23 free fermions in a pentomino

A · ·
B C D
E · ·

A to E are unit squares. Spinless fermions fill the lowest 23 levels λₙ of the continuum −∇² in their union, which has hard walls. Bound each level and the total energy. Which particle numbers close a shell?

Bounds, including those on the gaps between levels, are rounded outwards (lower ones down, upper ones up). Gaps and percentages come from the printed bounds.

With area 5, the Li–Yau bound on the sum is 2π×23²/5 ≥ 664.7. Cutting the region into rectangles, and freeing each side that isn't entirely wall, lowers every level. A rectangle's levels are π² times the sum of (half-waves/length)² along x and y:

piece | size | hard on | levels/π²
ABE | 1×3 | left, bottom, top | (1/2)² + (1/3)² = 13/36; (1/2)² + (2/3)² = 25/36; (1/2)² + 1 = 5/4; (1/2)² + (4/3)² = 73/36; (3/2)² + (1/3)² = 85/36; (3/2)² + (2/3)² = 97/36; (1/2)² + (5/3)² = 109/36; (3/2)² + 1 = 13/4; (3/2)² + (4/3)² = 145/36; (1/2)² + 2² = 17/4; (3/2)² + (5/3)² = 181/36; (1/2)² + (7/3)² = 205/36; (3/2)² + 2² = 25/4; (5/2)² + (1/3)² = 229/36; (5/2)² + (2/3)² = 241/36; too high: (5/2)² + 1 = 29/4
CD | 2×1 | right, bottom, top | (1/4)² + 1 = 17/16; (3/4)² + 1 = 25/16; (5/4)² + 1 = 41/16; (1/4)² + 2² = 65/16; (7/4)² + 1 = 65/16; (3/4)² + 2² = 73/16; (5/4)² + 2² = 89/16; (9/4)² + 1 = 97/16; too high: (7/4)² + 2² = 113/16

Hard partitions raise every level:

piece | size | levels/π²
ABE | 1×3 | 1 + (1/3)² = 10/9; 1 + (2/3)² = 13/9; 1 + 1 = 2; 1 + (4/3)² = 25/9; 1 + (5/3)² = 34/9; 2² + (1/3)² = 37/9; 2² + (2/3)² = 40/9; 1 + 2² = 5; 2² + 1 = 5; 2² + (4/3)² = 52/9; 1 + (7/3)² = 58/9; 2² + (5/3)² = 61/9; 2² + 2² = 8; 1 + (8/3)² = 73/9; too high: 3² + (1/3)² = 82/9
CD | 2×1 | (1/2)² + 1 = 5/4; 1 + 1 = 2; (3/2)² + 1 = 13/4; (1/2)² + 2² = 17/4; 1 + 2² = 5; 2² + 1 = 5; (3/2)² + 2² = 25/4; (5/2)² + 1 = 29/4; 2² + 2² = 8; too high: (1/2)² + 3² = 37/4

Crouzeix–Raviart levels μₙ on triangles of diameter at most h give 1/λₙ ≤ 1/μₙ + (0.1893h)² (Liu). This proves λ₂₅ ≥ 84.9, which lets the Lehmann–Goerisch method turn 24 piecewise polynomial Ritz functions into lower bounds. Level by level, there are four lower bounds and two upper ones:

n | ≥ cut | ≥ enclosing 3×3 box | ≥ Liu | ≥ Lehmann | ≤ Ritz | ≤ partitioned
1 | 3.56 | 2.19 | 8.00 | 8.0634 | 8.0635 | 10.97
2 | 6.85 | 5.48 | 12.07 | 12.1064 | 12.1065 | 12.34
3 | 10.48 | 5.48 | 13.86 | 13.9296 | 13.9297 | 14.26
4 | 12.33 | 8.77 | 16.46 | 16.5344 | 16.5345 | 19.74
5 | 15.42 | 10.96 | 19.64 | 19.7392 | 19.7393 | 19.74
6 | 20.01 | 10.96 | 25.82 | 25.9968 | 25.9969 | 27.42
7 | 23.30 | 14.25 | 26.18 | 26.3969 | 26.3970 | 32.08
8 | 25.29 | 14.25 | 34.69 | 34.9772 | 34.9774 | 37.29
9 | 26.59 | 18.64 | 36.85 | 37.2064 | 37.2065 | 40.58
10 | 29.88 | 18.64 | 39.03 | 39.4632 | 39.4635 | 41.95
11 | 32.07 | 19.73 | 41.96 | 42.3354 | 42.3357 | 43.87
12 | 39.75 | 21.93 | 44.07 | 44.4842 | 44.4845 | 49.35
13 | 40.09 | 21.93 | 46.15 | 46.5917 | 46.5919 | 49.35
14 | 40.09 | 27.41 | 48.81 | 49.3478 | 49.3482 | 49.35
15 | 41.94 | 27.41 | 48.81 | 49.3478 | 49.3482 | 49.35
16 | 45.03 | 28.51 | 52.35 | 53.0602 | 53.0605 | 57.03
17 | 49.62 | 28.51 | 59.00 | 59.8381 | 59.8386 | 61.69
18 | 54.89 | 31.80 | 59.80 | 60.5845 | 60.5854 | 63.61
19 | 56.20 | 31.80 | 62.28 | 63.1444 | 63.1458 | 66.90
20 | 59.83 | 35.09 | 65.73 | 66.8520 | 66.8533 | 71.56
21 | 61.68 | 37.28 | 68.65 | 69.8296 | 69.8309 | 78.96
22 | 62.78 | 37.28 | 77.03 | 78.2804 | 78.2985 | 78.96
23 | 66.07 | 40.57 | 77.43 | 78.9565 | 78.9569 | 80.06

Below, bracketing sums the cut and partitioned columns, and the finer Liu row and the last row sum theirs. The other rows are separate runs. Rows with a polynomial degree use Lehmann–Goerisch and Ritz, on meshes that are plain or graded towards the re-entrant corners. Liu's totals are compared with the last upper bound.

method | size | total ≥ | total ≤ | gap/upper | time
bracketing | 2 and 2 pieces | 823 | 1057 | 22% | –
Liu, h = 0.25 | 456 edges | 833.7 | – | 16% | 60 ms
Liu, h = 0.063 | 7584 edges | 984.6 | – | 1.3% | 1.2 s
degree 2 | 137 functions | no bound, as Ritz value 24 is 93.73 | 1050 | – | 10 ms
degree 3 | 325 functions | 972 | 1001 | 2.9% | 50 ms
degree 3, graded | 529 functions | 977 | 1000 | 2.3% | 70 ms
degree 5, graded | 2101 functions | 997.066 | 997.094 | 0.0028% | 0.2 s

With λ₂₄ ≥ 79.8626, the lower bounds' mean spacing is 3.12. The widest proved gaps follow seven particles (at least 8.58, or 2.8 spacings), 21 particles (at least 8.44, or 2.7 spacings) and 16 particles (at least 6.77, or 2.2 spacings). The bounds can't separate λ₁₄ from λ₁₅.